The ground-state spin of Cu₄Cr₄ as a cubane with a dangling site on each vertex

Sites 1, 2, 3, 4 are Cu²⁺ (s = 1/2); sites 5, 6, 7, 8 are Cr³⁺ (s = 3/2). H = Σ J Sᵢ·Sⱼ over 10 bonds (model values, cm⁻¹):
J = 10 on 1–2, 1–3, 1–4, 2–3, 2–4, 3–4
J = −10 on 1–5, 2–6, 3–7, 4–8
Without diagonalizing, which total spin from 0 to 8 has the least energy E(S)? M is the total Sᶻ.

Bounds are rounded outwards (lower ones down, upper ones up) unless marked “about”. Differences and the percentage come from the printed bounds.

Lieb–Mattis fails on the loop 1–2–3–1, with its 3 antiferromagnetic bonds. A best collinear state turns 2, 3, 6, 7 down and frustrates 1–4, 2–3, for an energy −45 + 2×5 = −35 and |M| = 0.

S(A) sums the spins on the sites A, and a ⊗ b → c gives the sizes of two spins and of their sum. In a coupled state Sᵢ acts as gᵢS(A) (projection theorem), with g = 1 at first. Joining A to B adds the energy K times the product S(A)·S(B), where K = Σ J gᵢgⱼ over the bonds between them:
  Align S(1,4,5,8) to 4: g = 1/8 for s = 1/2 and 3/8 for s = 3/2, inner bonds 10×0.25 − 2×10×0.75 = −12.5.
  Align S(2,3,6,7) to 4: g = 1/8 for s = 1/2 and 3/8 for s = 3/2, inner bonds 10×0.25 − 2×10×0.75 = −12.5.
  S(1,4,5,8) with S(2,3,6,7), 4 ⊗ 4 → 0: product (0 − 20 − 20)/2 = −20, K = 4×10×(1/8)×(1/8) = 0.625, energy −12.5.
So min E ≤ −3×12.5 = −37.5, with S = 0. A matrix-product state certifies E(0) ≤ −38.951. Any sector with a lower bound above that is out.

Split H − 10M into solvable pieces, whose minima add up to a lower bound. M′ is a piece's own M:
  −10 S₁·S₅ is least at 1/2 ⊗ 3/2 → 2: 10×(−0.75) = −7.5; likewise S₂·S₆, S₃·S₇ and S₄·S₈
  5 S(1,2,3,4)² − 10M′ is least at spin 0: 5×0 − 10×0 = 0
The pieces' fields total 10 on 1, 2, 3, 4; 0 on 5, 6, 7, 8. The field missing on single spins costs at most 4×10×(3/2) = 60. Subtract the squares' s(s+1) terms, 15. The sum is −4×7.5 − 60 − 15 = −105, so at M = S, E(S) ≥ −105 + 10S. That reaches −38.951 at S ≈ 6.60, and excludes S ≥ 7.

A moment bound minimizes ⟨H⟩ requiring only ⟨O†O⟩ ≥ 0 for spin polynomials O of a given degree (at degree 3, scalars and vectors on connected sites), and that S² acts as S(S+1) in the moments used. Optimality adds two facts about a sector's lowest state: ⟨[H, Sᵢ·Sⱼ×Sₖ]⟩ = 0, and ⟨[O, [H, O]]⟩ ≥ 0 for O = Σ c Sᵢ·Sⱼ. Certified bounds on E(S) (costs are for S = 0), with a dash where one wasn't run:
S | multiplets | degree 1 (4 moments, <0.1 s) ≥ | degree 2 (27, <0.1 s) ≥ | + optimality (27, 0.1 s) ≥ | + degree 3 (39, 0.1 s) ≥ | trial ≤
0 | 46 | −82.083 | −39.109 | −39.109 | −39.098 | −38.951
1 | 120 | −81.565 | −38.822 | −38.822 | −38.790 | −38.584
2 | 152 | −80.511 | −38.235 | – | – | –
3 | 140 | −78.883 | −37.316 | – | – | –
4 | 100 | −76.615 | −36.009 | – | – | –
5 | 56 | −73.605 | −34.205 | – | – | –
6 | 24 | −69.687 | −31.527 | – | – | –
The spins not listed are already excluded.

Degree 1 removes none; degree 2 removes S = 1 to 6. E(0) is enclosed to 0.147 cm⁻¹ (0.38% of 38.951). So the ground state has S = 0, as the collinear state suggests. The lowest level of another spin lies between −38.79 + 38.951 = 0.161 and −38.584 + 39.098 = 0.514 cm⁻¹ higher. In H − hM, no higher spin crosses before h = 0.161 cm⁻¹, about 0.17 T at g = 2 (0.9337 cm⁻¹ per tesla).

Uncertified, symmetrized ⟨Sᵢ·Sⱼ⟩ at S = 0 in the last relaxation (trial state in brackets), for one bond of each symmetry class: −0.17 (−0.17) on 1–2, 0.72 (0.72) on 1–5.